The Ising ferromagnet in a field on a two-dimensional net with coordination 3 and 6, from its Lee–Yang zeros

The infinite net has sites A, B and C in each cell (r₁,r₂). The bonds are A–B, A–B(−1,0), A–B(0,−1), B–B(0,1), B–C, C–C(0,1) and their translates, where a bare letter means cell 0. Relative to all spins up, each bond of unlike spins has weight u = e^(−2βJ) = 1/2, and each down spin z = e^(−2βh) = 1/2. Bound p = lim (ln Z)/N per site.

Bounds are rounded outwards (lower ones down, upper ones up), and the table's gaps come from the printed numbers.

By Lee and Yang all zeros lie at z = e^(iθ), so p is the mean of g(x) = ½ ln(1/4 + (1/2)x) over x = 2 − 2cos θ in [0, 4], and g's derivatives alternate in sign. The cluster expansion p = Σ bₖzᵏ gives cₖ = ⟨cos kθ⟩ = −k bₖ, and then ⟨x⟩ = 2 − 2c₁, ⟨x²⟩ = 6 − 8c₁ + 2c₂, and so on.

A cell has two sites of coordination 3 and one site of coordination 6, six bonds, one triangle and one four-ring. Expanding the density of down spins on Weitz's tree of self-avoiding walks gives, per cell of three sites:
3b₁ = 2u³ + u⁶, so c₁ = −17/192
3b₂ = u⁴ − 2u⁶ + 4u⁷ − 4u⁹ + u¹⁰ − (3/2)u¹², so c₂ = −151/4096
3b₃ = u⁵ − 4u⁷ + 8u⁸ + (14/3)u⁹ − 20u¹⁰ + 8u¹¹ + 12u¹² − 23u¹³ + u¹⁴ + 14u¹⁵ − 4u¹⁶ + (10/3)u¹⁸, so c₃ ≈ −0.02530
3b₄ = u⁶ − (15/2)u⁸ + 13u⁹ + 22u¹⁰ − 57u¹¹ + 12u¹² + 82u¹³ − 135u¹⁴ − 26u¹⁵ + 183u¹⁶ − 75u¹⁷ − 75u¹⁸ + 115u¹⁹ − (15/2)u²⁰ − 52u²¹ + 15u²² − (35/4)u²⁴, so c₄ ≈ −0.01520
3b₅ = u⁷ − 11u⁹ + 20u¹⁰ + 64u¹¹ − 133u¹² − 47u¹³ + 346u¹⁴ − (2093/5)u¹⁵ − 326u¹⁶ + 1101u¹⁷ − 410u¹⁸ − 1016u¹⁹ + 1379u²⁰ + 163u²¹ − 1303u²² + 512u²³ + 416u²⁴ − 546u²⁵ + 42u²⁶ + 198u²⁷ − 56u²⁸ + (126/5)u³⁰, so c₅ ≈ −0.01387
The next cₖ are about −0.0135, −0.0121, −0.0109, −0.0102, −0.00941.

For k = 0, 1, …, the moments mₖ = ⟨xᵏ⟩ begin 1, 209/96, 40763/6144, 4377373/196608, then about 78.2266, 282.341. The means of (4 − x)xᵏ begin 175/96, 4247/2048, 280097/65536, then about 10.8312, 30.5659. These means, and the rules and series below, use the unrounded cₖ.

A Gauss, Radau or Lobatto rule replaces the spectrum by a few weighted nodes with the same moments up to order K, fixing none, one or both ends of x's range as nodes. The others are the roots of a polynomial that is orthogonal under the weight which vanishes at those ends. The rule integrates a Hermite interpolant of g, whose remainder has one sign, so rules with a node at 0 give lower bounds and the others upper bounds.
K = 1: Lobatto gives (175/384) g(0) + (209/384) g(4) ≈ −0.3159 + 0.2207, so p ≥ −0.096.
   Gauss gives g(209/96), so p ≤ 0.146.
K = 2: Radau gives 0.2856 g(0) + 0.7144 g(3.047) ≈ −0.1980 + 0.2047, so p ≥ 0.006.
   Radau gives 0.63685 g(1.1376) + 0.36315 g(4) ≈ −0.0637 + 0.1472, so p ≤ 0.084.
K = 3: Lobatto gives 0.2042 g(0) + 0.5189 g(2.061) + 0.2769 g(4) ≈ −0.142 + 0.064 + 0.112, so p ≥ 0.034.
   Gauss, from the roots of x² − 4.1270x + 2.3503, gives 0.4589 g(0.6823) + 0.5411 g(3.445) ≈ −0.1206 + 0.1838, so p ≤ 0.064.
K = 4: Radau, from the roots of x² − 5.072x + 5.231, gives 0.1573 g(0) + 0.4032 g(1.440) + 0.4395 g(3.632) ≈ −0.109 − 0.006 + 0.159, so p ≥ 0.044.
   Radau, from the roots of x² − 3.1173x + 1.2016, gives 0.3544 g(0.4506) + 0.4238 g(2.667) + 0.2218 g(4) ≈ −0.1318 + 0.0974 + 0.0899, so p ≤ 0.056.

Gaps are relative to the last row's midpoint, p ≈ 0.0503, and K = 9 is skipped.
K | p ≥ | p ≤ | gap/p
5 | 0.0478 | 0.0525 | 9.3%
6 | 0.0492 | 0.0513 | 4.2%
7 | 0.04986 | 0.05073 | 1.7%
8 | 0.05011 | 0.05050 | 0.78%
10 | 0.050274 | 0.050353 | 0.16%
These rules and 10 exact moments took 2 s. Up to K = 1 the lower rules don't beat the trivial p ≥ 0. The cluster expansion begins with about 0.04427 + 0.004608 + 0.001054 + 0.0002375 ≈ 0.05017. Over a range of z, until the bounds grow wide, K = 8 gives:
z | p ≥ | p ≤
1/10 | 0.009047 | 0.009048
1/4 | 0.023437 | 0.023438
1/2 | 0.05011 | 0.05050
3/4 | 0.075 | 0.090

The magnetization is M = ⟨(3/4)/(1/4 + (1/2)x)⟩. That function's derivatives have the opposite signs, so the K = 10 rules swap sides and give 0.8823 ≤ M ≤ 0.8841. Using only |cₖ| ≤ 1 beyond order 10 would leave a gap of 0.00016 in p, 2.0 times the one in the row K = 10.